Band minimum with Raman-type spin–orbit coupling, in an oblique lattice with plane group p1

A spin-½ particle in the infinite plane has H = p² + 1.5 p₁σy + 0.8 σz + V, where p₁ and p₂ are the components of −i∇ along ∇x and across it (on the side of ∇y), and

V = −0.3 C₁ + 0.3 C₂ − 0.2 C₃
C₁ = cos x
C₂ = sin y
C₃ = cos(x + y)

The coordinates are the phases bᵢ·r of the cell's reciprocal basis, so ∇² = ∂x² + 0.5∂x∂y + 1.5∂y², with energies in units of ħ²b₁²/2m. Reciprocal vectors G = (h, j) have integer entries, and |G|² = h² + 0.5hj + 1.5j². Bound its least energy E₁ over all Bloch vectors. Γ is the point k = 0.

Bounds are rounded outwards (lower ones down, upper ones up), and squared distances are rounded up. Percentages come from the printed numbers.

Term by term V ≥ −(0.3×1 + 0.3×1 + 0.2×1) = −0.8, and subdividing the cell proves V ≥ v = −0.698. First bound E₀, the least energy of p² + V, whose eigenfunction is positive and so fully symmetric.

function | t = p² | mean square
f₁ = 1 | 0 | 1
f₂ = cos x | 1 | 1/2
f₃ = cos y | 1.5 | 1/2
f₄ = sin y | 1.5 | 1/2
f₅ = sin(x − y) | 2 | 1/2
f₆ = cos(x + y) | 3 | 1/2
f₇ = sin(x + y) | 3 | 1/2
f₈ = cos 2x | 4 | 1/2
f₉ = cos(2x + y) | 6.5 | 1/2

C₁f₁ = f₂
C₂f₁ = f₄
C₃f₁ = f₆
Vf₁ = −0.3 f₂ + 0.3 f₄ − 0.2 f₆
C₁f₂ = (1/2) f₁ + (1/2) f₈
C₂f₂ = −(1/2) f₅ + (1/2) f₇
C₃f₂ = (1/2) f₃ + (1/2) f₉
Vf₂ = −0.15 f₁ − 0.1 f₃ − 0.15 f₅ + 0.15 f₇ − 0.15 f₈ − 0.1 f₉

Orthogonal to f₁ and f₂, p² + V ≥ t + v ≥ 1 − 0.698 = 0.302. So E = −0.101 is a lower bound if the Schur complement of p² + V − E on f₁ and f₂ is nonnegative. Each other function lowers that by at most the product of its couplings over t + v − E, which leaves [[a, b], [b, c]], with
a = 0.101 − 0.045/0.903 − 0.02/2.403 ≥ 0.0428
c = 0.5505 − 0.005/0.903 − 0.01125/1.403 − 0.01125/2.403 − 0.01125/3.403 − 0.005/5.903 ≥ 0.5281
b = −0.15
As a > 0 and ac ≥ b², E₀ ≥ −0.101. From above, f₁ + u f₂ has energy (−0.3 u + 0.5 u²)/(1 + 0.5 u²), and u = 0.29 gives E₀ ≤ −0.043. More functions give −0.0801 ≤ E₀ ≤ −0.0800.

Without V the least energy is min [p² − √(2.25 p² + 0.64)] = −3049/3600, so E₁ ≥ −1.545. Multiplying the minimizing spinor plane wave by that eigenfunction gives E₁ ≤ E₀ − 3049/3600 ≤ −0.926. Completing squares, H = (p₁ + 0.75σy)² + p₂² − 0.5625 + 0.8σz + V. A gauge field, even a matrix one, can't bring the kinetic energy below that of the spinor's modulus, so this diamagnetic inequality gives E₁ ≥ E₀ − 0.5625 − 0.8 ≥ −1.443. Or give a share s of p² to the spin terms and the rest to V, and add the two parts' least energies. These rows include the best of s = 0.1, 0.2, …, 0.9:

s | spin part ≥ | lattice part ≥ | E₁ ≥
0.6 | −1.109 | −0.183 | −1.292
0.8 | −0.931 | −0.293 | −1.224

The zone is a polygon with corners (14/23, −10/23), (9/23, 10/23), (9/23, −13/23), (−9/23, 13/23), (−9/23, −10/23) and (−14/23, 10/23). Keep 78 spinor waves, and use H ≥ p² − 1.5 |p| − 1.498 on the rest, with |p| ≥ |G| − max |k|, in a Schur complement at energy 0.6, to get a lower matrix. Cut the domain into cells, and let μ be the lower matrix's least eigenvalue at k, which is at most the lowest band there. For any point c, μ − |k − c|² is concave in k, so its least value at the corners bounds the whole cell. With rounded entries, eight triangles give E₁ ≥ −1.111:

corners | μ there | c | squared distance to c | least difference
(0, 0), (−9/23, −10/23), (−14/23, 10/23) | −0.985, −0.816, −0.816 | (−0.35, 0) | 0.123, 0.295, 0.295 | −1.111
(0, 0), (−9/23, 13/23), (−14/23, 10/23) | −0.985, −0.816, −0.816 | (−0.18, 0.18) | 0.065, 0.227, 0.227 | −1.050
(5/46, 3/46), (−9/23, 13/23), (0, 0) | −0.987, −0.816, −0.985 | (−0.11, 0.2) | 0.061, 0.228, 0.062 | −1.048
(5/46, 3/46), (9/23, 10/23), (−9/23, 13/23) | −0.987, −0.816, −0.816 | (0, 0.26) | 0.059, 0.234, 0.234 | −1.050
(14/23, −10/23), (−9/23, −10/23), (0, 0) | −0.816, −0.816, −0.985 | (0.07, −0.28) | 0.285, 0.285, 0.113 | −1.101
(14/23, −10/23), (5/46, 3/46), (0, 0) | −0.816, −0.987, −0.985 | (0.22, −0.13) | 0.232, 0.059, 0.060 | −1.048
(14/23, −10/23), (9/23, −13/23), (−9/23, −10/23) | −0.816, −0.816, −0.816 | (0.11, −0.43) | 0.248, 0.088, 0.253 | −1.069
(14/23, −10/23), (9/23, 10/23), (5/46, 3/46) | −0.816, −0.816, −0.987 | (0.44, 0) | 0.276, 0.276, 0.106 | −1.093

Ritz's value at (−1/2, 0), found by the bisection below, gives E₁ ≤ −1.024361. The slack is the distance to the best upper bound, as a share of E₀ − E₁ ≈ 0.944. Now bisect the worst cell repeatedly, each half keeping its parent's bound if that is better. Here the corner values and distances aren't rounded.

method | E₁ ≥ | slack | time
diamagnetic | −1.443 | 44% | –
sharing, s = 0.8 | −1.224 | 21% | –
four triangles | −1.338 | 33% | 15 ms
eight triangles | −1.110 | 9.1% | 38 ms
30 triangles | −1.0328 | 0.89% | 0.2 s
120 triangles | −1.024369 | 0.00085% | 0.7 s

So −1.024369 ≤ E₁ ≤ −1.024361. At Γ the band is at least −0.985, so the minimum isn't there. The spin terms gain between 1.11 and 1.12 times what they do without V. At other couplings:

spin–orbit terms times | E₀ − E₁ | without V | a near-best k
0.5 | [0.811, 0.812] | 0.800 | (0, 0)
1 | [0.944, 0.945] | 0.847 | (−0.50, 0)
1.5 | [1.417, 1.418] | 1.392 | (0, 0)